Five particles on a line with contact forces, of masses 1, 1, 1, 1 and ∞

In the 1D continuum (ħ = 1), five particles with masses 1, 1, 1, 1 and ∞ have
H = p₁²/2 + p₂²/2 + p₃²/2 + p₄²/2 − 6δ(x₁₃) − 6δ(x₁₄) − 2δ(x₁₅) − 6δ(x₂₃) − 6δ(x₂₄) − 2δ(x₂₅) − δ(x₃₄) − δ(x₃₅) − δ(x₄₅).
E is the bottom of the spectrum, with particle 5 fixed, with no exchange symmetry imposed. Here xᵢⱼ = xᵢ − xⱼ.

Final and intermediate bounds are rounded outwards (lower ones down, upper ones up). Percentage gaps come from the printed bounds.

1. Pairs. If the momentum k is conjugate to a separation x, the lowest level of ak² − gδ(x) is −g²/(4a). A sum of such terms is at least the sum of their minima, and repulsions can be dropped. If each particle splits its kinetic energy equally among its attractive pairs, they get a = 7/24, 7/24, 1/6, 7/24, 7/24, 1/6, 1/4, 1/8, 1/8, and E ≥ −(4·36/(7/24) + 2·4/(1/6) + 1/(1/4) + 2/(1/8))/4 = −983/7 ≥ −140.43.

2. Local energy. The kinks of ψ = exp(−(1/2)(6|x₁₃| + 6|x₁₄| + 4|x₁₅| + 6|x₂₃| + 6|x₂₄| + 4|x₂₅| + |x₃₄| + 2|x₃₅| + 2|x₄₅|)) cancel every δ. With the particles in a given order, ψ decays along each gap at a rate that sums the coefficients across it. Let Q = Σ (change of rate at a particle)²/(its mass). With rates in units of 1/2, Hψ/ψ = −(1/8)Q. Up to symmetry, with relative multiplicities marked ×, the orders are
12345 (×2): rates 16, 32, 23, 12; Q = 16² + 16² + 9² + 11² = 714
12354 (×2): rates 16, 32, 23, 15; Q = 16² + 16² + 9² + 15² = 818
12534 (×2): rates 16, 32, 28, 15; Q = 16² + 16² + 13² + 15² = 906
13245 (×2): rates 16, 19, 23, 12; Q = 16² + 3² + 4² + 11² = 402
13254 (×2): rates 16, 19, 23, 15; Q = 16² + 3² + 4² + 15² = 506
13425 (×2): rates 16, 19, 20, 12; Q = 16² + 3² + 1² + 8² = 330
13452 (×2): rates 16, 19, 20, 16; Q = 16² + 3² + 1² + 16² = 522
13524 (×2): rates 16, 19, 19, 15; Q = 16² + 3² + 4² + 15² = 506
13542: rates 16, 19, 19, 16; Q = 16² + 3² + 3² + 16² = 530
15234 (×2): rates 16, 20, 28, 15; Q = 16² + 8² + 13² + 15² = 714
15324 (×2): rates 16, 20, 19, 15; Q = 16² + 1² + 4² + 15² = 498
31245 (×2): rates 15, 19, 23, 12; Q = 15² + 4² + 4² + 11² = 378
31254 (×2): rates 15, 19, 23, 15; Q = 15² + 4² + 4² + 15² = 482
31425 (×2): rates 15, 19, 20, 12; Q = 15² + 4² + 1² + 8² = 306
31524: rates 15, 19, 19, 15; Q = 15² + 4² + 4² + 15² = 482
34125 (×2): rates 15, 28, 20, 12; Q = 15² + 13² + 8² + 8² = 522
By Barta's inequality the worst order, 12534, gives E ≥ −(1/8)·906 = −113.25.

3. The same ψ as a trial state. An order's weight is its relative multiplicity (1 unless marked) over the product of its rates:
Σ weights = 2/141312 + 2/176640 + 2/215040 + 2/83904 + 2/104880 + 2/72960 + 2/97280 + 2/86640 + 1/92416 + 2/134400 + 2/91200 + 2/78660 + 2/98325 + 2/68400 + 1/81225 + 2/100800 ≤ 0.00030353,
Σ weights·Q = 1428/141312 + 1636/176640 + 1812/215040 + 804/83904 + 1012/104880 + 660/72960 + 1044/97280 + 1012/86640 + 530/92416 + 1428/134400 + 996/91200 + 756/78660 + 964/98325 + 612/68400 + 482/81225 + 1044/100800 ≥ 0.15041,
so E ≤ −(1/8)·0.15041/0.00030353 ≤ −61.94.

Result: −113.25 ≤ E ≤ −61.94. Relative to the trial state's total binding, 61.94, the gaps are 127% (equal shares) and 82.8% (local energy). Orders equivalent to 12534 hold 3.1% of ψ², and those equivalent to 31425, with the largest weight, hold 9.6%.

The same argument bounds each pair of fragments. Their largest Q add up to one of these values, each shown for one split:
2345 and 1: 16² + 7² + 9² = 386
1245 and 3: 10² + 10² + 14² = 396
1234 and 5: 12² + 12² + 11² + 13² = 578
345 and 12: 3² + 3² = 18
245 and 13: 10² + 8² + 6² + 6² = 236
234 and 15: 12² + 5² + 7² + 4² = 234
125 and 34: 4² + 4² + 1² + 1² = 34
124 and 35: 6² + 6² + 12² + 2² = 220
So the break-up threshold is at least −(1/8)·578 = −72.25, which is too low for −61.94 to prove binding.

Second case. Five particles with masses 1, 1, 1, 1 and ∞ have
H = p₁²/2 + p₂²/2 + p₃²/2 + p₄²/2 − 2δ(x₁₂) − δ(x₁₃) − δ(x₁₄) − δ(x₁₅) − δ(x₂₃) − δ(x₂₄) − δ(x₂₅) + δ(x₃₄) − δ(x₃₅) − δ(x₄₅).

1. Pairs. If each particle splits its kinetic energy equally among its attractive pairs, they get a = 1/4, 7/24, 7/24, 1/8, 7/24, 7/24, 1/8, 1/6, 1/6, and E ≥ −(4/(1/4) + 4/(7/24) + 2/(1/8) + 2/(1/6))/4 = −101/7 ≥ −14.429.

2. Local energy. The kinks of ψ = exp(−(1/2)(2|x₁₂| + |x₁₃| + |x₁₄| + 2|x₁₅| + |x₂₃| + |x₂₄| + 2|x₂₅| − |x₃₄| + 2|x₃₅| + 2|x₄₅|)) cancel every δ. With rates in units of 1/2, Hψ/ψ = −(1/8)Q. Up to symmetry, with relative multiplicities marked ×, the orders are
12345 (×2): rates 6, 8, 7, 8; Q = 6² + 2² + 1² + 1² = 42
12354 (×2): rates 6, 8, 7, 3; Q = 6² + 2² + 1² + 3² = 50
12534 (×2): rates 6, 8, 8, 3; Q = 6² + 2² + 5² + 3² = 74
13245 (×2): rates 6, 7, 7, 8; Q = 6² + 1² + 1² = 38
13254 (×2): rates 6, 7, 7, 3; Q = 6² + 1² + 3² = 46
13425 (×2): rates 6, 7, 10, 8; Q = 6² + 1² + 3² + 2² = 50
13452 (×2): rates 6, 7, 10, 6; Q = 6² + 1² + 3² + 6² = 82
13524 (×2): rates 6, 7, 7, 3; Q = 6² + 1² + 4² + 3² = 62
13542: rates 6, 7, 7, 6; Q = 6² + 1² + 1² + 6² = 74
15234 (×2): rates 6, 10, 8, 3; Q = 6² + 2² + 5² + 3² = 74
15324 (×2): rates 6, 10, 7, 3; Q = 6² + 3² + 4² + 3² = 70
31245 (×2): rates 3, 7, 7, 8; Q = 3² + 4² + 1² = 26
31254 (×2): rates 3, 7, 7, 3; Q = 3² + 4² + 3² = 34
31425 (×2): rates 3, 7, 10, 8; Q = 3² + 4² + 3² + 2² = 38
31524: rates 3, 7, 7, 3; Q = 3² + 4² + 4² + 3² = 50
34125 (×2): rates 3, 8, 10, 8; Q = 3² + 5² + 2² + 2² = 42
By Barta's inequality the worst order, 13452, gives E ≥ −(1/8)·82 = −10.25.

3. The same ψ as a trial state.
Σ weights = 2/2688 + 2/1008 + 2/1152 + 2/2352 + 2/882 + 2/3360 + 2/2520 + 2/882 + 1/1764 + 2/1440 + 2/1260 + 2/1176 + 2/441 + 2/1680 + 1/441 + 2/1920 ≤ 0.025518,
Σ weights·Q = 84/2688 + 100/1008 + 148/1152 + 76/2352 + 92/882 + 100/3360 + 164/2520 + 124/882 + 74/1764 + 148/1440 + 140/1260 + 52/1176 + 68/441 + 76/1680 + 50/441 + 84/1920 ≥ 1.2875,
so E ≤ −(1/8)·1.2875/0.025518 ≤ −6.306.

Result: −10.25 ≤ E ≤ −6.306. Relative to the trial state's total binding, 6.306, the gaps are 129% (equal shares) and 62.5% (local energy). Orders equivalent to 13452 hold 3.1% of ψ², and those equivalent to 31254, with the largest weight, hold 17.8%.

The same argument bounds each pair of fragments. Their largest Q (0 for one without attraction) add up to one of these values, each shown for one split:
2345 and 1: 4² + 4² + 2² = 36
1245 and 3: 5² + 2² + 5² = 54
1234 and 5: 4² + 1² + 1² + 4² = 34
345 and 12: 1² + 3² + 2² + 2² = 18
245 and 13: 3² + 3² + 1² + 1² = 20
234 and 15: 2² + 2² + 2² = 12
125 and 34: 4² + 4² = 32
124 and 35: 3² + 3² + 2² = 22
So the break-up threshold is at least −(1/8)·54 = −6.75, which is too low for −6.306 to prove binding.

Third case. Five particles with masses 1, 1, 1, 1 and ∞ have
H = p₁²/2 + p₂²/2 + p₃²/2 + p₄²/2 − 4δ(x₁₂) − δ(x₁₃) − δ(x₁₄) − 2δ(x₁₅) − δ(x₂₃) − δ(x₂₄) − 2δ(x₂₅) − 4δ(x₃₄) − δ(x₃₅) − δ(x₄₅).

1. Pairs. If each particle splits its kinetic energy equally among its pairs, they get a = 1/4, 1/4, 1/4, 1/8, 1/4, 1/4, 1/8, 1/4, 1/8, 1/8, and E ≥ −(2·16/(1/4) + 4/(1/4) + 2·4/(1/8) + 2/(1/8))/4 = −56.

2. Local energy. The kinks of ψ = exp(−(1/2)(4|x₁₂| + |x₁₃| + |x₁₄| + 4|x₁₅| + |x₂₃| + |x₂₄| + 4|x₂₅| + 4|x₃₄| + 2|x₃₅| + 2|x₄₅|)) cancel every δ. With rates in units of 1/2, Hψ/ψ = −(1/8)Q. Up to symmetry, with relative multiplicities marked ×, the orders are
12345 (×2): rates 10, 12, 16, 12; Q = 10² + 2² + 4² + 4² = 136
12354 (×2): rates 10, 12, 16, 8; Q = 10² + 2² + 4² + 8² = 184
12534 (×2): rates 10, 12, 8, 8; Q = 10² + 2² + 8² = 168
13245 (×2): rates 10, 16, 16, 12; Q = 10² + 6² + 4² = 152
13254 (×2): rates 10, 16, 16, 8; Q = 10² + 6² + 8² = 200
13425 (×2): rates 10, 16, 14, 12; Q = 10² + 6² + 2² + 2² = 144
13452 (×2): rates 10, 16, 14, 10; Q = 10² + 6² + 2² + 10² = 240
13524 (×2): rates 10, 16, 16, 8; Q = 10² + 6² + 8² + 8² = 264
13542: rates 10, 16, 16, 10; Q = 10² + 6² + 6² + 10² = 272
15234 (×2): rates 10, 14, 8, 8; Q = 10² + 6² + 8² = 200
15324 (×2): rates 10, 14, 16, 8; Q = 10² + 2² + 8² + 8² = 232
31245 (×2): rates 8, 16, 16, 12; Q = 8² + 8² + 4² = 144
31254 (×2): rates 8, 16, 16, 8; Q = 8² + 8² + 8² = 192
31425 (×2): rates 8, 16, 14, 12; Q = 8² + 8² + 2² + 2² = 136
31524: rates 8, 16, 16, 8; Q = 8² + 8² + 8² + 8² = 256
34125 (×2): rates 8, 8, 14, 12; Q = 8² + 6² + 2² = 104
By Barta's inequality the worst order, 13542, gives E ≥ −(1/8)·272 = −34.

3. The same ψ as a trial state.
Σ weights = 2/23040 + 2/15360 + 2/7680 + 2/30720 + 2/20480 + 2/26880 + 2/22400 + 2/20480 + 1/25600 + 2/8960 + 2/17920 + 2/24576 + 2/16384 + 2/21504 + 1/16384 + 2/10752 ≤ 0.0018190,
Σ weights·Q = 272/23040 + 368/15360 + 336/7680 + 304/30720 + 400/20480 + 288/26880 + 480/22400 + 528/20480 + 272/25600 + 400/8960 + 464/17920 + 288/24576 + 384/16384 + 272/21504 + 256/16384 + 208/10752 ≥ 0.33080,
so E ≤ −(1/8)·0.33080/0.0018190 ≤ −22.73.

Result: −34 ≤ E ≤ −22.73. Relative to the trial state's total binding, 22.73, the gaps are 146% (equal shares) and 49.6% (local energy). Orders equivalent to 13542 hold 2.1% of ψ², and those equivalent to 12534, with the largest weight, hold 14.3%.

The same argument bounds each pair of fragments. Their largest Q add up to one of these values, each shown for one split:
2345 and 1: 7² + 4² + 7² = 114
1245 and 3: 9² + 2² + 9² = 166
1234 and 5: 6² + 4² + 4² + 6² = 104
245 and 13: 5² + 3² + 1² + 1² = 36
234 and 15: 5² + 5² + 4² = 66
125 and 34: 8² + 8² + 4² + 4² = 160
124 and 35: 5² + 5² + 2² = 54
So the break-up threshold is at least −(1/8)·166 = −20.75, and the cluster is bound by at least 1.98.